An off-centre donor in a parabolic dot and a magnetic field

The confinement has ω_x = 2, ω_y = 2 and ω_z = 2, and B = 1 lies along z. In effective atomic units and without spin, H = ½(p + A)² + 2x² + 2y² + 2(z − 0.5)² − 1/r, with A = (−½y, ½x, 0). Enclose E, the lowest level with L_z = m = 0, in the 3D continuum.

Bounds, including intermediate ones, are rounded outwards (lower ones down, upper ones up), and each ε up to which W ≥ 0 is proved is rounded down. Gaps and percentages come from the printed numbers.

In this sector H = H₀ − 1/r with H₀ = ½p² + 2.125ρ² + 2z² − 2z + 0.5, where ρ² = x² + y². Its transverse frequency is 2.062. Its spectrum in the sector starts at E₀ = 2.062 + 0.5·2 ≈ 3.062.

Dropping the harmonic terms leaves the Coulomb level n = 1, so E ≥ −1/2. By the diamagnetic inequality, 0.24(p + A)² − 1/r ≥ −0.5/0.48. The rest of H is at least 2.186, so E ≥ 1.144. Giving 0.24p² to the attraction puts its level n = 1 at −0.5/0.48. Then H₀ − 0.24p² starts at 3.0616·√0.52 ≥ 2.207. Together, E ≥ 1.165. From above, the trial function e^(−λr) with nℓ = 1s has ⟨H⟩ = 0.5λ² − λ + 0.5 + 6.25/λ², and λ = 2.2 gives E ≤ 2.012.

To prove E ≥ ε, show that H − ε has no negative eigenvalue. For a share t of the kinetic energy, write H − ε = [t(p² + λ²)/2 − 1/r] + W. The bracket is diagonal in the Sturmians, which are Coulomb functions with the common exponent λ and ⟨1/r⟩ = 1. Its entries are tλn − 1, with n = radial nodes + ℓ + 1, so only the first few are negative. If W ≥ 0, then W ≥ WP(PWP)⁻¹PW for any projector P (Aronszajn), and with P on a few Sturmians that leaves a finite matrix. For one function φ, with w = ⟨s, Wφ⟩ on each Sturmian s, the determinant changes sign, so that one negative eigenvalue is lifted, if ⟨φ, Wφ⟩ + Σw²/(tλn − 1) < 0. Sturmians left out of a table have w = 0.

Take t = 0.34, λ = 2.5 and ε = 1.424. Then H₀ − 0.17p² starts at 3.0616·√0.66 ≥ 2.4872. That is at least ε + tλ²/2 = 2.4865, so W ≥ 0. For the single Sturmian φ with nℓ = 1s,
  Wφ = [1.65/r − 4.049 + 2.125ρ² + 2z² − 2z]φ.
The table has each operator's element between s and φ at λ = 1. By scaling, w is their sum with the weights −4.049/2.5 = −1.6196, 2.125/2.5³ = 0.136, 2/2.5³ = 0.128 and −2/2.5² = −0.32, plus 1.65 for s = φ.
s (nℓ) | overlap | ρ² | z² | z | w | tλn − 1 | w²/(tλn − 1)
1s | 1 | 2 | 1 | 0 | 0.4304 | −0.15 | −1.235
2s | −√2/2 | −3√2 | −3√2/2 | 0 | 0.2967 | 0.7 | 0.1258
2p | 0 | 0 | 0 | √2 | −0.4525 | 0.7 | 0.2925
3s | 0 | 2√3 | √3 | 0 | 0.6928 | 1.55 | 0.3097
3p | 0 | 0 | 0 | −√2/2 | 0.2263 | 1.55 | 0.03304
3d | 0 | −√6 | √6 | 0 | −0.01960 | 1.55 | 2.5e-4
4s | 0 | −1 | −1/2 | 0 | −0.2000 | 2.4 | 0.01667
4d | 0 | 1 | −1 | 0 | 0.008000 | 2.4 | 2.7e-5
The last column and ⟨φ, Wφ⟩ = 0.4304 add up to −0.027 < 0. That lifts the bracket's only negative entry, so E ≥ 1.424.

Now P takes all Sturmians with n ≤ N. The upper bound is Rayleigh–Ritz's in the same shells, with its own λ, and both are checked in interval arithmetic.
N | functions | λ | t | lower | upper | gap/binding | seconds, given λ
1 | 1 | 2.7 | 0.305 | 1.436 | 2.02 | 0.37 | 0.01
2 | 3 | 3.5 | 0.2064 | 1.462 | 1.63 | 0.11 | 0.01
3 | 6 | 2.9 | 0.2703 | 1.4786 | 1.522 | 0.028 | 0.01
5 | 15 | 4 | 0.1644 | 1.48318 | 1.4864 | 0.0020 | 0.02
7 | 28 | 4 | 0.1643 | 1.48383 | 1.484062 | 1.5e-4 | 0.02
10 | 55 | 6 | 0.08064 | 1.4839637 | 1.4839698 | 3.9e-6 | 0.04
14 | 105 | 6 | 0.08 | 1.483968282 | 1.483968321 | 2.5e-8 | 0.03
With E₀ ≈ 3.0615528128, the binding energy obeys 1.577584491 ≤ E₀ − E ≤ 1.577584531, and relative gaps use its lower end. The earlier lower bounds fall short of the best upper one by 126% (free atom), 22% (diamagnetic inequality), 20% (shared kinetic energy) and 3.8% (one-function projection).

Keeping only the lowest angular momenta, at N = 7 and the same λ, with t searched afresh:
max ℓ | its weight in ψ at N = 14 (uncertified) | lower | upper
0 | 0.8942 | 1.452 | 1.77
1 | 0.0997 | 1.4832 | 1.511
2 | 0.0058 | 1.48379 | 1.4858
3 | 2.6e-4 | 1.48383 | 1.48415
4 | 9.6e-6 | 1.48383 | 1.484065

At N = 7 and λ = 4, a small t leaves more Sturmians with tλn < 1, and a large t makes W ≥ 0 fail sooner:
t | 1/(tλ) | W ≥ 0 is proved up to ε = | lower
0.02 | 12.5 | 2.870 | none found
0.04 | 6.25 | 2.679 | 1.468
0.09 | 2.78 | 2.200 | 1.4818
0.1643 | 1.52 | 1.484 | 1.48383
0.32 | 0.781 | −0.036 | −0.04

The best Ritz function's moments (uncertified), with the first trial's in brackets, are ⟨1/r⟩ ≈ 1.81 (2.20), ⟨ρ²⟩ ≈ 0.376 (0.413), ⟨z²⟩ ≈ 0.296 (0.207) and ⟨z⟩ ≈ 0.298 (0).

Other levels, bounded the same way:
sector | level | lower | upper | level − E ≥ | ≤
m = −1 | 1 | 3.6035 | 3.6036 | 2.1195 | 2.1197
m = −2 | 1 | 5.3632 | 5.3633 | 3.8792 | 3.8794
m = −3 | 1 | 7.0367 | 7.0369 | 5.5527 | 5.5530

Varying the offset, which leaves E₀ the same:
offset | binding at least | at most
0.05 | 1.7899 | 1.7901
0.3 | 1.7120 | 1.7122
0.5 | 1.5775 | 1.5776
0.65 | 1.4444 | 1.4445